Ground-state bootstrap of an anharmonic well in a magnetic field

A spinless particle of unit mass and charge moves in ℝ², with ħ = 1, in a uniform field B = 2 across the plane. H = ½(p − A)² + V, with A = ½B(−y, x) and
  V = −0.5(x² + y²) + 0.5(x² + y²)² − x + 3x².
Bound the ground energy E₀ on both sides.

Bounds, including those on V and trial energies, are rounded outwards (lower ones down, upper ones up). Widths, growth factors and percentages come from the printed numbers.

Expanded,
  H = 0.5p_x² + 0.5p_y² − xp_y + yp_x + 0.5x⁴ + x²y² + 0.5y⁴ + 3x² − x.
Means are averaged over the symmetry y → −y with complex conjugation. The equations of motion are
  i[H, x] = p_x + y
  i[H, y] = p_y − x
  i[H, p_x] = p_y − 2x³ − 2xy² − 6x + 1
  i[H, p_y] = −p_x − 2x²y − 2y³
and stationarity gives
  O = y: ⟨p_y⟩ − ⟨x⟩ = 0
  O = p_x: ⟨p_y⟩ − 2⟨x³⟩ − 2⟨xy²⟩ − 6⟨x⟩ + 1 = 0
  O = xy: ⟨xp_y⟩ + ⟨yp_x⟩ − ⟨x²⟩ + ⟨y²⟩ = 0
  O = xp_x: ⟨p_x²⟩ + ⟨xp_y⟩ + ⟨yp_x⟩ − 2⟨x⁴⟩ − 2⟨x²y²⟩ − 6⟨x²⟩ + ⟨x⟩ = 0
  O = yp_y: ⟨p_y²⟩ − ⟨xp_y⟩ − ⟨yp_x⟩ − 2⟨x²y²⟩ − 2⟨y⁴⟩ = 0
No operator lowers the ground energy, so ⟨O†[H, O]⟩ ≥ 0:
  O = x − iy: −⟨xp_y⟩ + ⟨yp_x⟩ + ⟨x²⟩ + ⟨y²⟩ + 1 ≥ 0
  O = p_x + ip_y: −⟨p_x²⟩ − ⟨p_y²⟩ + 2⟨x³p_y⟩ − 2⟨x²yp_x⟩ + 2⟨xy²p_y⟩ − 2⟨y³p_x⟩ + 6⟨xp_y⟩ − ⟨p_y⟩ + 4⟨x²⟩ + 4⟨y²⟩ + 3 ≥ 0
  O = p_x − ip_y: ⟨p_x²⟩ + ⟨p_y²⟩ − 2⟨x³p_y⟩ + 2⟨x²yp_x⟩ − 2⟨xy²p_y⟩ + 2⟨y³p_x⟩ − 6⟨xp_y⟩ + ⟨p_y⟩ + 4⟨x²⟩ + 4⟨y²⟩ + 3 ≥ 0
  O = p_x − ix: −⟨p_x²⟩ + ⟨xp_y⟩ − ⟨yp_x⟩ − 2⟨x⁴⟩ − 2⟨x²y²⟩ − 3⟨x²⟩ + ⟨y²⟩ + ⟨x⟩ + 3.5 ≥ 0
  O = p_y − iy: −⟨p_y²⟩ + ⟨xp_y⟩ − ⟨yp_x⟩ − 2⟨x²y²⟩ − 2⟨y⁴⟩ + ⟨x²⟩ + 3⟨y²⟩ + 0.5 ≥ 0
Products of x and p are Weyl-ordered.

The lowest Landau level and V ≥ −0.209, which a sum of squares proves, give E₀ ≥ 0.791. With mixed moments, H equals 1.54 + v†Gv, where the positive pivots of G's Gaussian elimination show that it is a sum of squares:
  v = (p_y, ip_x, x² + y², iy, x, 1), G = [0.5, −0.259, 0, −0.572, −0.5, 0; −0.259, 0.5, 0.046, 0.5, 1.34, −0.186; 0, 0.046, 0.5, 0.026, 0, −0.386; −0.572, 0.5, 0.026, 0.772, 1.18, −0.104; −0.5, 1.34, 0, 1.18, 3.772, −0.454; 0, −0.186, −0.386, −0.104, −0.454, 0.372], pivots ≈ 0.50, 0.37, 0.49, 0.0042, 0.031, 0.011
So E₀ ≥ 1.54.

By themselves, squares O†O with O above weight 2 add nothing, since their leading terms can't cancel. They count in the rows that impose both ⟨O†O⟩ ≥ 0 and ⟨O†[H, O]⟩ ≥ 0. The weights are 1 for x and y and 2 for each momentum. The table has the least and greatest ⟨H⟩ that the constraints allow, for all O up to a weight, from exactly checked semidefinite duals. The width between them is relative to E₀ − min V ≈ 1.98.

constraints | free moments | lower | upper | width | seconds
squares only | 16 | 1.56 | none | — | 0.01
both, weight 2 | 12 | 1.56 | 2.04 | 0.24 | 0.03
both, weight 3 | 26 | 1.7655 | 1.782 | 0.0083 | 0.08
both, weight 4 | 42 | 1.7679519 | 1.767994 | 2.1×10⁻⁵ | 0.3
both, weight 5 | 69 | 1.76795726 | 1.76795729 | 1.5×10⁻⁸ | 2

A trial state with 46 oscillator states a mode gives E₀ ≤ 1.76795728. With constraints left out at weight 3, each bound's distance from the opposite end of the best interval, [1.76795726, 1.76795728], grows by the factor in brackets:

restriction | lower | upper
momenta appear in no product | 1.7594 (×3.5) | 2.04 (×19)
no O above weight 2 mixes variables | 1.750 (×7.3) | 1.803 (×2.5)
⟨O†[H, O]⟩ ≥ 0 only to weight 2, stationarity kept | 1.56 (×85) | 2.04 (×19)
⟨O†O⟩ only to weight 2 | 1.60 (×68) | 2.04 (×19)

With ⟨H⟩ at most the trial state's energy, the constraints bound other means, beside uncertified values.

mean of | certified at weight 3 | an optimum with squares only
L = xp_y − yp_x | [0.1042, 0.1142] | 0.25
x² + y² | [0.571, 0.582] | 0.77
x | [0.14766, 0.14843] | 0.14
x² − y² | [−0.202, −0.189] | −0.40
(x² + y²)² | [0.6317, 0.6417] | 0.60

The trial states (x + iy)ᵐ exp(−(x² + y²)/4v) have energies
  m = 0: 0.25/v + 3v + 4v² ≤ 1.989 at v = 0.23
  m = 1: 0.5/v − 1 + 6v + 12v² ≤ 3.171 at v = 0.21
At B = 0, weight 3 and a trial state put the ground energy in [1.5194, 1.5224], so the diamagnetic shift is in [0.24555, 0.24856]. Keeping the zero-field state adds B²⟨x² + y²⟩/8 ≈ 0.3102, which is 25% above the shift's upper bound. In other fields, at weight 3:

B | E₀ | ⟨xp_y − yp_x⟩
1 | [1.583, 1.612] | [0.046, 0.064]
3 | [2.0428, 2.0526] | [0.150, 0.179]
4 | [2.3888, 2.3964] | [0.207, 0.246]